Anticommutation bounds for the Kitaev model on a trivalent cage of 2 triangles, 2 quadrilaterals, 2 pentagons and 4 hexagons

With Pauli matrices X, Y, Z on 16 sites, H is the sum of
3XᵢXⱼ on i–j = 1–14, 2–3, 4–5, 6–7, 8–9, 10–11, 12–13, 15–16
YᵢYⱼ on i–j = 1–3, 2–6, 4–12, 5–9, 7–15, 8–10, 11–16, 13–14
2ZᵢZⱼ on i–j = 1–2, 3–4, 5–6, 7–8, 9–10, 11–12, 13–16, 14–15
Bound its lowest eigenvalue E₀.

Bounds are rounded outwards (lower ones down, upper ones up). Percentages come from the printed bounds.

The 24 terms alone give E₀ ≥ −8×3 − 8×1 − 8×2 = −48. If strings P anticommute in pairs, (Σ cP)² = Σ c². Split H into such groups, and add up their minima:
  3X₁X₁₄ + Y₁Y₃ + 2Z₁Z₂ ≥ −√14
  3X₂X₃ ≥ −3
  3X₄X₅ + Y₄Y₁₂ + 2Z₃Z₄ ≥ −√14
  3X₆X₇ + Y₂Y₆ + 2Z₅Z₆ ≥ −√14
  3X₈X₉ + Y₈Y₁₀ + 2Z₇Z₈ ≥ −√14
  3X₁₀X₁₁ + Y₁₁Y₁₆ + 2Z₁₁Z₁₂ ≥ −√14
  3X₁₂X₁₃ + Y₁₃Y₁₄ + 2Z₁₃Z₁₆ ≥ −√14
  3X₁₅X₁₆ + Y₇Y₁₅ + 2Z₁₄Z₁₅ ≥ −√14
  Y₅Y₉ + 2Z₉Z₁₀ ≥ −√5
So E₀ ≥ −7×√14 − 3 − √5 ≥ −31.428.

Halving some terms between two groups does better:
  1.5X₁X₁₄ + 0.5Y₁Y₃ + Z₁Z₂ ≥ −√3.5
  1.5X₁X₁₄ + 0.5Y₁₃Y₁₄ + Z₁₄Z₁₅ ≥ −√3.5
  1.5X₂X₃ + 0.5Y₁Y₃ + Z₃Z₄ ≥ −√3.5
  1.5X₂X₃ + 0.5Y₂Y₆ + Z₁Z₂ ≥ −√3.5
  1.5X₄X₅ + 0.5Y₄Y₁₂ + Z₃Z₄ ≥ −√3.5
  1.5X₄X₅ + 0.5Y₅Y₉ + Z₅Z₆ ≥ −√3.5
  1.5X₆X₇ + 0.5Y₂Y₆ + Z₅Z₆ ≥ −√3.5
  1.5X₆X₇ + 0.5Y₇Y₁₅ + Z₇Z₈ ≥ −√3.5
  1.5X₈X₉ + 0.5Y₅Y₉ + Z₉Z₁₀ ≥ −√3.5
  1.5X₈X₉ + 0.5Y₈Y₁₀ + Z₇Z₈ ≥ −√3.5
  1.5X₁₀X₁₁ + 0.5Y₈Y₁₀ + Z₉Z₁₀ ≥ −√3.5
  1.5X₁₀X₁₁ + 0.5Y₁₁Y₁₆ + Z₁₁Z₁₂ ≥ −√3.5
  1.5X₁₂X₁₃ + 0.5Y₄Y₁₂ + Z₁₁Z₁₂ ≥ −√3.5
  1.5X₁₂X₁₃ + 0.5Y₁₃Y₁₄ + Z₁₃Z₁₆ ≥ −√3.5
  1.5X₁₅X₁₆ + 0.5Y₇Y₁₅ + Z₁₄Z₁₅ ≥ −√3.5
  1.5X₁₅X₁₆ + 0.5Y₁₁Y₁₆ + Z₁₃Z₁₆ ≥ −√3.5
So E₀ ≥ −16×√3.5 ≥ −29.934.

From above, take a stabilizer state with X₁X₁₄ = X₂X₃ = X₄X₅ = X₆X₇ = X₈X₉ = X₁₀X₁₁ = X₁₂X₁₃ = X₁₅X₁₆ = −1. The other 16 terms average 0, as each anticommutes with one of these (Y₁Y₃ with X₁X₁₄, Y₂Y₆ with X₂X₃, Y₄Y₁₂ with X₄X₅, Y₅Y₉ with X₄X₅, Y₇Y₁₅ with X₆X₇, Y₈Y₁₀ with X₈X₉, Y₁₁Y₁₆ with X₁₀X₁₁, Y₁₃Y₁₄ with X₁X₁₄, …). So E₀ ≤ −8×3 = −24.

A Lanczos vector on 65,536 states certifies E₀ ≤ −27.71534. Relative to that upper bound, the groups are 8.0% off and the stabilizer state 13%. A moment bound minimizes ⟨H⟩ requiring only ⟨O†O⟩ ≥ 0, for O in the span of 1 and:
  the 48 single Paulis (13 moments after symmetry): no gain over −48
  the 24 terms, knowing only which anticommute (Lovász): E₀ ≥ −29.934, 8.0% off
  the terms, with their true products (133 moments): E₀ ≥ −29.934, 8.0% off
  + all strings on a site or bond (196 moments, 0.1 s): E₀ ≥ −29.934, 8.0% off
  + products of touching terms (601 moments, 0.4 s): E₀ ≥ −28.048, 1.2% off
  + products of any two terms (3267 moments, 24 s): E₀ ≥ −27.727, 0.042% off

Uncertified means of each type of term:
term | Lovász | last relaxation | a ground state
XX | −0.802 | −0.813 | −0.815
YY | −0.267 | −0.220 | −0.218
ZZ | −0.534 | −0.403 | −0.401